Exact dimer ground states of a spin-(½, ½, 3/2, 3/2) chain with two dimers per cell

Each cell n ∈ ℤ has spins aₙ, bₙ, cₙ and dₙ of lengths ½, ½, 3/2 and 3/2 (ħ = 1), in that order. With Tₙ = aₙ + bₙ and Uₙ = cₙ + dₙ,

H = D + λV, D = Σₙ [0.5 Tₙ² + 0.5 Uₙ²], V = Σₙ [dₙ·Tₙ₊₁ + bₙ·Uₙ + bₙ₊₁·Uₙ].

Singlets on these dimers have energy 0. Bracket the range −λ₋ ≤ λ ≤ λ₊ in which no state is lower.

Bounds are rounded outwards (lower ones down, upper ones up), but values after ≈ are rounded to the nearest. Percentages come from the printed bounds.

If C is a spin, or a sum of spins, outside a dimer of total spin T, and has length at most ℓ, then −r T²/2 ≤ C·T ≤ ℓ T²/2, with r = 1 for ℓ = ½ and ℓ + 1 otherwise, the triplet being the worst case. H ≥ 0 as long as each dimer's term in D pays for its terms in λV.

For λ > 0, the terms of V, grouped by dimer, obey dₙ₋₁·Tₙ ≥ −(5/2) Tₙ²/2 and (bₙ + bₙ₊₁)·Uₙ ≥ −2 Uₙ²/2, so λ₊ ≥ 2/5. H is also the sum of the translates of

0.5 T₂² + 0.5 U₁² + λ[d₁·T₂ + b₁·U₁ + b₂·U₁],

which on b₁…b₂ first turns negative at |λ| = 0.5146 for total spin ½, 0.6544 for 3/2, 1.4248 for 5/2 and 5.6343 for 7/2 (and no sooner for any other), so λ₊ ≥ 0.514.

Any state with ⟨λV⟩ < 0 wins once |λ| > ⟨D⟩/|⟨V⟩|. Trial states that gained little or nothing are left out. As a product state that repeats every two cells, couple c₁ + b₂ (spin 2) with d₁ to total spin ½, pointing down, so that ⟨c₁·d₁⟩ = −27/8, ⟨d₁·b₂⟩ = −9/8, ⟨cᶻ₁⟩ = −3/4, ⟨bᶻ₂⟩ = −1/4 and ⟨dᶻ₁⟩ = 1/2; likewise c₂ + b₃ with d₂, pointing up; point a₁ up and a₂ down. Per cell this has ⟨D⟩ = 5/4 and ⟨V⟩ = −29/16, so λ₊ ≤ 20/29 ≈ 0.6897. The best state of a finite run, with singlets elsewhere, gives λ₊ ≤ 0.6285 on c₁…b₂ (total spin 1), 0.5976 on a₁…b₂ (1) and 0.5711 on c₁…b₃ (1). Matrix-product states of bond dimension χ give λ₊ ≤ 1.2278/2.1608 ≤ 0.5683 (χ = 8), 1.1453/2.0467 ≤ 0.5596 (χ = 16) and 1.1332/2.0290 ≤ 0.5586 (χ = 32). Sharing each term among its copies in a cluster, equally or optimally, gives these lower bounds on λ₊:

best cluster tried of each length | equal shares | optimized | short of 0.5586 by | time
b₁…b₂ | 0.514 | 0.514 | 8.0% | 0.04 s
c₁…d₂ | 0.479 | 0.530 | 5.1% | 0.1 s
b₁…d₂ | 0.420 | 0.534 | 4.4% | 0.3 s
c₁…b₃ | 0.491 | 0.546 | 2.3% | 1 s
b₁…b₃ | 0.514 | 0.547 | 2.1% | 5 s

So 0.547 ≤ λ₊ ≤ 0.5586. The lower bound comes from the row b₁…b₃, and the upper from the state with χ = 32, by separate certificates that are not printed.

For λ < 0, the terms of −V, grouped by dimer, obey −dₙ₋₁·Tₙ ≥ −(3/2) Tₙ²/2 and −(bₙ + bₙ₊₁)·Uₙ ≥ −Uₙ²/2, so λ₋ ≥ 2/3. H is also the sum of the translates of

0.5 T₂² + 0.5 U₁² + λ[d₁·T₂ + b₁·U₁ + b₂·U₁],

which on b₁…b₂ first turns negative at |λ| = 1.1120 for total spin ½, 0.8374 for 3/2, 0.9800 for 5/2 and 1.2373 for 7/2 (and no sooner for any other), so λ₋ ≥ 0.837.

As a product state that repeats every cell, couple d₁ + a₂ (spin 2) with c₁ to total spin ½, pointing up, so that ⟨c₁·d₁⟩ = −27/8, ⟨c₁·a₂⟩ = −9/8, ⟨dᶻ₁⟩ = 3/4, ⟨aᶻ₂⟩ = 1/4 and ⟨cᶻ₁⟩ = −1/2; point b₁ up. Per cell this has ⟨D⟩ = 5/4 and ⟨V⟩ = 11/8, so λ₋ ≤ 10/11 ≈ 0.9091. Finite runs give λ₋ ≤ 0.8812 on c₁…b₃ (total spin 1). Matrix-product states give λ₋ ≤ 1.3417/1.5754 ≤ 0.8517 (χ = 4) and 1.3022/1.5462 ≤ 0.8422 (χ = 8). Clusters give these lower bounds on λ₋:

best cluster tried of each length | equal shares | optimized | short of 0.8422 by | time
b₁…b₂ | 0.8373 | 0.8373 | 0.58% | 0.03 s
b₁…c₂ | 0.8373 | 0.8373 | 0.58% | 0.05 s
b₁…d₂ | 0.694 | 0.8373 | 0.58% | 0.3 s
c₁…b₃ | 0.763 | 0.8387 | 0.42% | 1 s
b₁…b₃ | 0.8373 | 0.8400 | 0.26% | 4 s

So 0.84 ≤ λ₋ ≤ 0.8422. The lower bound comes from the row b₁…b₃, and the upper from the state with χ = 8, by separate certificates that are not printed.